Exactly solvable pieces for the spin-5/2 Heisenberg model on the simplex-decorated quartz net, J = (1/2, 1/4, 2/3, 1)

Spins 5/2 sit on the infinite quartz net with every site replaced by a fully connected group of sites, one for each of its bonds. Its 3D cell has twelve sites (A1 to A12), and A12(−1,−1,0) is A12 shifted by (−1,−1,0) cells. Each cell's 24 bonds form four symmetry classes:
class 1, J₁ = 1/2: A1–A3, A2–A9, A4–A7, A5–A11, A6–A10, A8–A12 (making dimers)
class 2, J₂ = 1/4: A1–A12, A2–A4, A3–A8, A5–A6, A7–A9, A10–A11 (making dimers)
class 3, J₃ = 2/3: A1–A8, A2–A7, A3–A12, A4–A9, A5–A10, A6–A11 (making dimers)
class 4, J₄ = 1: A1–A2, A3–A5, A4–A12(−1,−1,0), A6–A8(0,−1,0), A7–A10(−1,0,−1), A9–A11(0,0,−1) (making dimers)
H = Σ J Sᵢ·Sⱼ counts each bond once, with ħ = 1. Bound the ground-state energy per site, e.

Decimal bounds are rounded outwards (lower ones down, upper ones up). Gaps and percentages come from the printed numbers.

Let cₖ be the mean of ⟨S·S⟩ over class k. The classes have 1/2, 1/2, 1/2 and 1/2 bonds per site, so e = (1/4)c₁ + (1/8)c₂ + (1/3)c₃ + (1/2)c₄. An operator inequality on a small piece, averaged over its symmetry copies, constrains c₁, c₂, c₃ and c₄ in any state. Minimizing e under such constraints gives a lower bound. A piece's sites are numbered as listed, and a sum of spins shares its letter with its quantum number.

Single bonds allow −35/4 ≤ c₁, c₂, c₃, c₄ ≤ 25/4, so e ≥ −1015/96, with the optimum c = (−35/4, −35/4, −35/4, −35/4).

Stars.
(a) On the two-arm star {A1, A2, A3}, K = S₂+S₃ and T = S₁+K give S₁·K = (1/2)T(T+1) − (1/2)K(K+1) − 35/8, with minimum −15 at (K, T) = (5, 5/2) (next −25/2 at (4, 3/2), then −23/2 at (5, 7/2)). Its bonds 1–3 (class 1) and 1–2 (class 4) give c₁ + c₄ ≥ −15, which the last optimum's −35/2 violates.
(b) The two-arm star {A1, A2, A8} has the levels of (a). Its bonds 1–3 (class 3) and 1–2 (class 4) give c₃ + c₄ ≥ −15, which the last optimum's −35/2 violates.
(c) The two-arm star {A1, A2, A12} has the levels of (a). Its bonds 1–3 (class 2) and 1–2 (class 4) give c₂ + c₄ ≥ −15, which the last optimum's −35/2 violates.
(d) On the three-arm star {A1, A2, A3, A8}, K = S₂+S₃+S₄ and T = S₁+K give S₁·K = (1/2)T(T+1) − (1/2)K(K+1) − 35/8, with minimum −85/4 at (K, T) = (15/2, 5) (next −75/4 at (13/2, 4), then −65/4 at (11/2, 3)). Its bonds 1–3 (class 1), 1–4 (class 3) and 1–2 (class 4) give c₁ + c₃ + c₄ ≥ −85/4, which the last optimum's −105/4 violates.
By (a), (b), (c) and (d), e = (1/24)(c₁ + c₄) + (1/8)(c₃ + c₄) + (1/8)(c₂ + c₄) + (5/24)(c₁ + c₃ + c₄) ≥ −5/8 − 15/8 − 15/8 − 425/96 = −845/96, now at c = (−25/4, −25/4, −25/4, −35/4).

Simplices.
(e) On the tetrahedron {A1, A3, A8, A12}, T = S₁+S₂+S₃+S₄ gives S₁·S₂ + S₁·S₃ + S₁·S₄ + S₂·S₃ + S₂·S₄ + S₃·S₄ = (1/2)T(T+1) − 35/2, with minimum −35/2 at T = 0 (next −33/2 at 1, then −29/2 at 2). Its bonds 1–2, 3–4 (class 1), 1–4, 2–3 (class 2) and 1–3, 2–4 (class 3) give 2c₁ + 2c₂ + 2c₃ ≥ −35/2, which the last optimum's −75/2 violates.
By c₄ ≥ −35/4, (a), (b) and (e), e = (1/6)c₄ + (1/8)(c₁ + c₄) + (5/24)(c₃ + c₄) + (1/16)(2c₁ + 2c₂ + 2c₃) ≥ −35/24 − 15/8 − 25/8 − 35/32 = −725/96, now at c = (−25/4, 15/4, −25/4, −35/4).

Complete multipartite pieces gain nothing, as c = (−25/4, 15/4, −25/4, −35/4) still satisfies all 3 inequalities kept for these pieces, which aren't listed here.

Pieces with weighted inner bonds.
(f) On the tailed triangle {A1, A2, A3, A8}, K = S₃+S₄, L = S₂+K and T = S₁+L give 2S₁·L + S₃·S₄ = T(T+1) − L(L+1) + (1/2)K(K+1) − 35/2, with minimum −145/4 at (K, L, T) = (4, 13/2, 4) and (5, 15/2, 5) (next −141/4 at (3, 11/2, 3)). Its bonds 1–3 (class 1), 3–4 (class 2), 1–4 (class 3) and 1–2 (class 4), counted with their weights, give 2c₁ + c₂ + 2c₃ + 2c₄ ≥ −145/4, which the last optimum's −155/4 violates.
By c₄ ≥ −35/4, (b) and (f), e = (1/6)c₄ + (1/12)(c₃ + c₄) + (1/8)(2c₁ + c₂ + 2c₃ + 2c₄) ≥ −35/24 − 5/4 − 145/32 = −695/96, now at c = (−125/24, 25/6, −25/4, −35/4).

Trial states give upper bounds.
Put A2, A3, A4, A8, A10 and A11 down and A1, A5, A6, A7, A9 and A12 up in every cell. Then 6 of 6, 0 of 6, 6 of 6 and 6 of 6 bonds are antiparallel, so c = (−25/4, 25/4, −25/4, −25/4) and e ≤ −575/96 < −5.9895.
On each antiparallel bond, with i up and j down, now apply exp(−2iθ SˣᵢSʸⱼ), and write s = sin θ, u = cos θ. These gates commute, and a partner of spin S shortens a site's mean spin by u^(2S). Summing 2S over a site's partners gives m = 15. With g = uᵐ⁻¹, a gated bond's ⟨S·S⟩ is multiplied by gᵢgⱼ + s(gᵢ + gⱼ), and any other's by u^(2S) for each partner that its ends don't share:
  c₁ = −(25/4)u²⁸ − (25/2)su¹⁴
  c₂ = (25/4)u¹⁰
  c₃ = −(25/4)u²⁸ − (25/2)su¹⁴
  c₄ = −(25/4)u²⁸ − (25/2)su¹⁴
At s = 0.07, c ≈ (−6.6801, 6.0984, −6.6801, −6.6801) and e ≤ −6.4744.

Each row keeps the pieces above it, except in the last column. Gaps run from the exact fractions above to the −6.4744 of the gated state, relative to its magnitude.
pieces added | inequalities kept for these pieces (the strongest for each left side) | e ≥ | gap | e ≥ from these and single bonds
single bonds | 8 | −10.5730 | 63% | −10.5730
stars | 11 | −8.8021 | 36% | −8.8021
simplices | 1 | −7.5521 | 17% | −8.0730
complete multipartite pieces | 3 | −7.5521 | 17% | −9.6875
pieces with weighted inner bonds | 139 | −7.2396 | 12% | −7.3817
The last column also rests on:
  2c₂ + 2c₃ ≥ −30, from equal weights on the square {A1, A3, A8, A12} (opposite corners first)
  2c₁ + 2c₂ ≥ −30, from equal weights on the square {A1, A8, A3, A12} (opposite corners first)
  2c₁ + 2c₃ ≥ −30, from equal weights on the square {A1, A12, A3, A8} (opposite corners first)
  −12c₁ − 12c₂ + 10c₃ ≥ −175/2, from weights 5 (1–2, 3–4) and −6 (1–3, 1–4, 2–3, 2–4) on the tetrahedron {A1, A8, A3, A12}
  12c₁ + 12c₂ + 12c₃ + 7c₄ ≥ −595/4, from weights 7 (1–2, 1–3, 1–4, 1–5) and 5 (3–4, 3–5, 4–5) on the 5-site piece {A1, A2, A3, A8, A12}
  for simplices, e = (1/8)(−c₂) + (1/12)c₃ + (1/2)c₄ + (1/8)(2c₁ + 2c₂ + 2c₃) ≥ −25/32 − 35/48 − 35/8 − 35/16 = −775/96
  for complete multipartite pieces, e = (1/2)c₄ + (5/96)(2c₂ + 2c₃) + (1/96)(2c₁ + 2c₂) + (11/96)(2c₁ + 2c₃) ≥ −35/8 − 25/16 − 5/16 − 55/16 = −155/16
  for pieces with weighted inner bonds, e = (59/264)c₄ + (1/8)(2c₁ + c₂ + 2c₃ + 2c₄) + (1/264)(−12c₁ − 12c₂ + 10c₃) + (1/264)(12c₁ + 12c₂ + 12c₃ + 7c₄) ≥ −2065/1056 − 145/32 − 175/528 − 595/1056 = −7795/1056
Of the inequalities kept in all rows together, 143 aren't printed above, as no bound in the table needs them.

So −7.2396 ≤ e ≤ −6.4744. The gated state leaves slack 2.0699 in c₄ ≥ −35/4, 1.6398 in (b) and 2.2678 in (f). Multiplied by 1/6, 1/12 and 1/8, that is 45%, 18% and 37% of the gap of 0.7652. With e ≤ −6.4744, single bonds and the lettered inequalities force c₁ ≤ 2.372; c₂ ≥ −4.872; c₃ ≤ −1.077; c₄ ≤ −5.552.

Varying J₃ alone also uses:
  2c₁ + 2c₂ + c₃ + 2c₄ ≥ −145/4, from weights 2 (1–2, 1–3, 1–4) and 1 (3–4) on the tailed triangle {A1, A2, A3, A12}
  12c₁ + 12c₂ + 12c₃ + 7c₄ ≥ −595/4, as above
The bound is then a broken line:
J₃ | optimal c | e ≥
0 to 1/8 | (−25/4, −25/4, 25/4, −35/4) | −215/32 + (25/8)J₃
1/8 to 1/4 | (−25/4, −125/24, 25/6, −35/4) | −1265/192 + (25/12)J₃
1/4 to 1/2 | (−25/4, 25/6, −125/24, −35/4) | −65/12 − (125/48)J₃
1/2 to 1 | (−125/24, 25/6, −25/4, −35/4) | −165/32 − (25/8)J₃
1 to 2 | (−25/4, 25/4, −35/4, −25/4) | −125/32 − (35/8)J₃